Blume–Capel model on the fcc lattice, with J₁, J₂, J₃, h and D

The infinite fcc lattice consists of the integer points (x, y, z) with x + y + z even, with metric R² = x² + y² + z². Each site has a spin S = 0 or ±1, and H = Σ J SᵢSⱼ + Σ D Sᵢ² − Σ h Sᵢ, counting each pair once, with couplings labelled by symmetry class.

class | R² | example | pairs per site
1 | 2 | (0,0,0) to (1,1,0) | 6
2 | 4 | (0,0,0) to (2,0,0) | 3
3 | 6 | (0,0,0) to (2,1,1) | 12

Bound the ground-state energy per site, E₀, for (J₁, J₂, J₃, h, D) = (20, 9, −3, 94, 71), (5, 2, 1, 29, 5) and (6, 3, 1, 53, 20).

With spatial averages M = ⟨S⟩, Q = ⟨S²⟩ and C = ⟨SᵢSⱼ⟩, the energy per site is E = 6J₁C₁ + 3J₂C₂ + 12J₃C₃ − hM + DQ. An inequality that holds in every state of a small cluster can be averaged over all the cluster's symmetry images. That makes it a linear constraint on these moments in any configuration, periodic or not. Below, a, b, c, … are the values on a cluster's sites, in order, and brackets give the classes of their pairs. Each step adds a constraint that the last optimum violates, and minimizes E again. The steps were picked from a wider search, with the final certificate known.

For (20, 9, −3, 94, 71), E = −94M + 71Q + 120C₁ + 27C₂ − 36C₃. Term by term, E ≥ −277 at the moments (M, Q, C₁, C₂, C₃) = (1, 0, −1, −1, 1).
On the site a (0,0,0), the integer N = a has ⟨N⟩ = M and ⟨N²⟩ = Q, so N(N−1) ≥ 0 gives L₁ = −M + Q ≥ 0. It was −1 at the last optimum; now linear programming gives E ≥ −206 at (1, 1, −1, −1, 1).
On (0,0,0), (1,1,0) [in class 1], (a+b)(a+b−1) ≥ 0 gives L₂ = −M + Q + C₁ ≥ 0. It was −1; now E ≥ −112 at (0, 1, −1, −1, 1).
On the tetrahedron a (0,−1,−1), b (2,0,0), c (1,1,0), d (1,0,1) [bc, bd, cd in class 1; ab, ac, ad in 3], N = b+c+d−a has ⟨N⟩ = 2M and ⟨N²⟩ = 4Q + 6C₁ − 6C₃, so N(N−1) ≥ 0 gives L₃ = −M + 2Q + 3C₁ − 3C₃ ≥ 0. It was −4; now E ≥ −64 at (0, 1, −1, −1, −1/3).
On the regular octahedron a (1,0,−1), b (1,−1,0), c (0,0,0), d (2,0,0), e (1,1,0), f (1,0,1) [ab, ac, ad, ae, bc, bd, bf, ce, cf, de, df, ef in 1; af, be, cd in 2], N = a+b+c+d+e+f has ⟨N⟩ = 6M and ⟨N²⟩ = 6Q + 24C₁ + 6C₂, so (N−1)(N−2) ≥ 0 gives L₄ = 1 − 9M + 3Q + 12C₁ + 3C₂ ≥ 0. It was −11; now E ≥ −13 at (0, 0, 1/6, −1, 1/6).
On (0,0,0), (2,0,0) [in class 2], (a+b)(a+b−1) ≥ 0 gives L₅ = −M + Q + C₂ ≥ 0. It was −1; now E ≥ −35/6 at (1/6, 1/6, 0, 0, 1/18).
The certificate is E + 35/6 = 6L₁ + 14L₂ + 12L₃ + (35/6)L₄ + (19/2)L₅, in which no term is negative. From above, a search of periodic cells suggests S = +1 where 3x + 5y − z ≡ 0 mod 12; otherwise S = 0 (6-site cell). Per cell SᵢSⱼ sums to 0 over 36, 0 over 18 and 4 over 72 pairs, which matches the optimum, so E₀ = −35/6.
Relative to the ordering energy (a uniformly random configuration’s energy minus this one’s), 142/3 + 35/6 = 319/6, the gap went 510%, 376%, 200%, 109%, 13%, 0, and dropping one constraint reopens it to 4.7% (L₁), 2.2% (L₂), 73% (L₃), 109% (L₄) or 13% (L₅). For general couplings the multipliers are 2h − 6J₁ − 3J₂ − 12J₃ − D on L₁, 6J₁ + 20J₃ − 2h + 2D on L₂, −4J₃ on L₃, (h − 4J₃ − D)/6 on L₄ and (6J₂ + 4J₃ − h + D)/2 on L₅. Varying h alone, the proof holds for 91 ≤ h ≤ 101.

For (5, 2, 1, 29, 5), E = −29M + 5Q + 30C₁ + 6C₂ + 12C₃. With L₁ to L₅, E ≥ −25 at (1, 1, 1/6, 1, −1).
On the centred triangle a (0,1,−1), b (−1,−1,0), c (0,0,0), d (1,0,1), add these lines, whose means follow the arrows:
  −(a + b + c + d) → −4M
  ac + bc + cd → 3C₁
  ab + ad + bd → 3C₃
Over 3⁴ states the least sum is −2, so L₆ = 2 − 4M + 3C₁ + 3C₃ ≥ 0. It was −9/2; now E ≥ −11 at (−1/2, 1/2, −1/3, −1, −1).
On a (1,0,−1), b (1,−1,0), c (0,0,0), d (2,0,0), e (1,1,0), f (0,−1,1), g (1,0,1), k (0,1,1) [ab, ac, ad, ae, bc, bd, bf, bg, ce, cf, cg, ck, de, dg, eg, ek, fg, gk in 1; ag, be, cd, fk in 2; af, ak, bk, df, dk, ef in 3], N = a+b+c+d+e+f+g+k has ⟨N⟩ = 8M and ⟨N²⟩ = 8Q + 36C₁ + 8C₂ + 12C₃, so (N−1)(N−2) ≥ 0 gives L₇ = 1 − 12M + 4Q + 18C₁ + 4C₂ + 6C₃ ≥ 0. It was −7; now E ≥ −55/6 at (2/3, 1, 1/4, −1/3, −1/36).
On (0,0,0), (2,1,1) [in class 3], −a − b + ab ≥ −1 in all 3² states, so L₈ = 1 − 2M + C₃ ≥ 0. It was −13/36; now E ≥ −263/32 at (17/32, 1, −1/48, 11/32, 1/16).
On the sites of L₇, N = a+b+c+d+e+f+g+k has ⟨N⟩ = 8M and ⟨N²⟩ = 8Q + 36C₁ + 8C₂ + 12C₃, so (N−2)(N−3) ≥ 0 gives L₉ = 3 − 20M + 4Q + 18C₁ + 4C₂ + 6C₃ ≥ 0. It was −9/4; now E ≥ −25/4 at (1/4, 1, −1/3, 1, 0).
The certificate is E + 25/4 = L₆ + (5/8)L₇ + (7/8)L₉ + (1 − Q). Take S = −1 at (0,0,0), (1,0,1), (1,0,3); otherwise S = +1, with periods (2,2,0), (2,0,2), (0,2,2) (8-site cell). Per cell SᵢSⱼ sums to −8 over 48, 12 over 24 and −16 over 96 pairs, and the moments are (1/4, 1, −1/6, 1/2, −1/6), so E₀ = −25/4.
Relative to the ordering energy, 10/3 + 25/4 = 115/12, the gap went 196%, 50%, 30%, 21%, 0, and dropping one constraint reopens it to 10% (L₆), 48% (L₇) or 21% (L₉). The simpler choice of S = −1 at (0,0,0); S = 0 at (1,0,1); otherwise S = +1, with periods (2,0,0), (0,2,0), (0,0,2) (4-site cell) has moments (1/4, 3/4, −1/6, 3/4, −1/6), so the certificate's nonzero term is 1 − Q = 1/4, and it lies 1/4 above the lower bound.

For (6, 3, 1, 53, 20), E = −53M + 20Q + 36C₁ + 9C₂ + 12C₃. With L₁ to L₉, E ≥ −177/26 at (21/26, 21/26, 9/26, 0, 8/13).
On the square a (1,−1,0), b (0,0,0), c (2,0,0), d (1,1,0) [ab, ac, bd, cd in 1; ad, bc in 2], N = a+b+c+d has ⟨N⟩ = 4M and ⟨N²⟩ = 4Q + 8C₁ + 4C₂, so (N−1)(N−2) ≥ 0 gives L₁₀ = 1 − 6M + 2Q + 4C₁ + 2C₂ ≥ 0. It was −11/13; now E ≥ −183/28 at (15/28, 15/28, 2/7, 0, 1/14).
On the tetrahedron a (2,1,−1), b (0,0,0), c (0,2,0), d (2,1,1) [ad, bc in 2; ab, ac, bd, cd in 3], N = a+b+c+d has ⟨N⟩ = 4M and ⟨N²⟩ = 4Q + 4C₂ + 8C₃, so (N−1)(N−2) ≥ 0 gives L₁₁ = 1 − 6M + 2Q + 2C₂ + 4C₃ ≥ 0. It was −6/7; now E ≥ −51/8 at (5/8, 5/8, 1/4, 1/4, 1/4).
The certificate is E + 51/8 = 11L₁ + (15/8)L₉ + (9/16)L₁₀ + (3/16)L₁₁. Take S = +1 at (0,0,0), (1,1,0), (1,0,3); otherwise S = 0, with periods (2,2,0), (2,0,2), (0,2,2) (8-site cell). Per cell SᵢSⱼ sums to 6 over 48, 0 over 24 and 12 over 96 pairs, and the moments are (3/8, 3/8, 1/8, 0, 1/8), so E₀ = −51/8.
Relative to the ordering energy, 40/3 + 51/8 = 473/24, the gap went 2.2%, 0.82%, 0, and dropping one constraint reopens it to 14% (L₁), 20% (L₉), 2.2% (L₁₀) or 0.82% (L₁₁). The simpler choice of S = +1 at (0,0,0); otherwise S = 0, with periods (1,0,1), (1,2,−1), (−1,2,1) (4-site cell) has moments (1/4, 1/4, 1/24, 0, 1/24), so the certificate's nonzero terms are L₁₀ = 1/6 and L₁₁ = 1/6, and it lies (9/16)·(1/6) + (3/16)·(1/6) = 1/8 above the lower bound.

The searches whose results were kept took 1 s.